Borromean windows of AABC and its parts, in soft-core wells

Particles move in the three-dimensional continuum at zero total momentum, with H = Σkᵢpᵢ² + gΣxᵢⱼ v(rᵢⱼ), p = −i∇ and v(r) = 4 exp(−(r/0.3)²) − exp(−r²). Here k = ħ²/2m is 1/2 for A, 1/10 for B and 1 for C, and x is 1.3 for AA, 1 for AB, 1.7 for AC and 0.92 for BC. Like particles are bosons. For AAB, AAC, ABC and AABC, numbered as written, bound the critical g above which H has negative spectrum. Which can be bound while none of their parts is?

Bounds are rounded outwards (lower ones down, upper ones up), which can only narrow a proved window. The table's ratios come from the printed bounds, and are also rounded outwards.

Counting nodes at zero energy shows that p² + gv first binds at g₀ ∈ [3.2572, 3.2573]. So a pair binds at g₀(kᵢ + kⱼ)/x, which is in [2.505, 2.506] for AA, [1.954, 1.955] for AB, [2.874, 2.875] for AC and [3.894, 3.895] for BC.
If the kinetic energy T is at least Σaᵢⱼpᵢⱼ², with each pᵢⱼ conjugate to rᵢⱼ, then H ≥ 0 for g ≤ g₀ min(a/x). The naive shares (kᵢ + kⱼ)/(number of bodies − 1) drop each pair's overall motion, and Hall and Post's (kᵢ + kⱼ)(mᵢ + mⱼ)/Σm do not. Better still, take a simplex with squared edges Dᵢⱼ, put (Dⱼₗ − Dᵢₗ)/2Dᵢⱼ of each spectator's pₗ into pᵢⱼ, match T whenever pᵢ = −pⱼ and the rest vanish, and tune D until a is nearly proportional to x. Shares and their equations are exact rationals, used unrounded, and decimals of a/x are rounded down. In the other direction, a trial state has negative energy above g = ⟨T⟩/⟨−Σxv⟩.

AAB. For AA and AB, the naive a/x = (5/13, 3/10) gives 0.977, and Hall and Post's (0.2197, 18/35) gives only 0.715. Edges D₁₂ = 36 and D₁₃ = 25 give p₁₂ = (p₁ − p₂)/2 and p₁₃ = (p₁ − p₃)/2 − (11/50)p₂. Matching needs
a₁₂ + 1.0368 a₁₃ = 1
(1/4) a₁₂ + 1.0784 a₁₃ = 0.6
so T ≈ 0.5570 p₁₂² + 0.4272 (p₁₃² + p₂₃²). Now a/x ≥ (0.4284, 0.4272), and nothing binds up to 1.391.

AAC. For AA and AC, the naive a/x = (5/13, 15/34) gives 1.252, and Hall and Post's (8/13, 9/17) gives 1.724. Edges D₁₂ = 22 and D₁₃ = 29 give p₁₂ = (p₁ − p₂)/2 and p₁₃ = (p₁ − p₃)/2 + (7/58)p₂. Matching needs
a₁₂ + 0.2878 a₁₃ ≈ 1
(1/4) a₁₂ + 1.3853 a₁₃ ≈ 1.5
so T ≈ 0.7261 p₁₂² + 0.9518 (p₁₃² + p₂₃²). Now a/x ≥ (0.5585, 0.5598), and nothing binds up to 1.819.

ABC. For AB, AC and BC, the naive a/x = (3/10, 15/34, 0.5978) gives 0.977, and Hall and Post's (0.5538, 0.2036, 1.011) gives only 0.663. Edges D₁₂ = 14, D₁₃ = 38 and D₂₃ = 34 give p₁₂ = (p₁ − p₂)/2 − (1/7)p₃, p₁₃ = (p₁ − p₃)/2 + (5/19)p₂ and p₂₃ = (p₂ − p₃)/2 + (6/17)p₁. Matching needs
a₁₂ + 0.0561 a₁₃ + 0.0216 a₂₃ ≈ 0.6
0.4133 a₁₂ + a₁₃ + 0.7275 a₂₃ ≈ 1.5
0.1276 a₁₂ + 0.5824 a₁₃ + a₂₃ ≈ 1.1
so T ≈ 0.5379 p₁₂² + 0.9151 p₁₃² + 0.4984 p₂₃². Now a/x ≥ (0.5378, 0.5382, 0.5417), and nothing binds up to 1.751.

AABC. For AA, AB, AC and BC, the naive a/x = (10/39, 1/5, 5/17, 0.3985) gives 0.651, and Hall and Post's (8/39, 12/25, 3/17, 0.8768) gives only 0.574. Edges D₁₂ = 64, D₁₃ = 45, D₁₄ = 105 and D₃₄ = 90 give p₁₂ = (p₁ − p₂)/2, p₁₃ = (p₁ − p₃)/2 − (19/90)p₂ − (1/6)p₄, p₁₄ = (p₁ − p₄)/2 + (41/210)p₂ + (3/14)p₃ and p₃₄ = (p₃ − p₄)/2 + (1/3)(p₁ + p₂). Matching needs
a₁₂ + 1.0114 a₁₃ + 0.1858 a₁₄ ≈ 1
(1/4) a₁₂ + 1.0835 a₁₃ + 0.0820 a₁₄ + (1/36) a₃₄ ≈ 0.6
(1/4) a₁₂ + 0.4464 a₁₃ + 1.4834 a₁₄ + (25/36) a₃₄ ≈ 1.5
(2/9) a₁₃ + (50/49) a₁₄ + a₃₄ = 1.1
so T ≈ 0.4937 p₁₂² + 0.3818 (p₁₃² + p₂₃²) + 0.6469 (p₁₄² + p₂₄²) + 0.3551 p₃₄². Now a/x ≥ (0.3797, 0.3818, 0.3805, 0.3859), and nothing binds up to 1.236.

Sums of correlated Gaussians (their number and time in brackets) give upper bounds. A cluster also has negative spectrum once any part of it does, which gives the better upper bound 1.955 for ABC (from AB). The last column is the critical g relative to the g at which one of the cluster's pairs first binds, so it is at most 1.
cluster | critical g ≥ | ≤, small basis | ≤, large basis | ratio
AAB | 1.391 | 1.677 (8, 0.1 s) | 1.660 (32, 0.9 s) | [0.711, 0.850]
AAC | 1.819 | 2.199 (8, 0.1 s) | 2.172 (32, 1.2 s) | [0.725, 0.868]
ABC | 1.751 | 2.029 (8, 0.1 s) | 1.968 (32, 0.3 s) | [0.895, 1.000]
AABC | 1.236 | 1.591 (10, 0.2 s) | 1.568 (48, 4.5 s) | [0.632, 0.803]
AAB is bound with no bound part for 1.660 < g ≤ 1.954. AAC is bound with no bound part for 2.172 < g ≤ 2.505. For ABC no window below the pair's 1.954 is proved. AABC has negative spectrum before any pair does, but AAB is only excluded up to 1.391, so which of them binds first is undecided.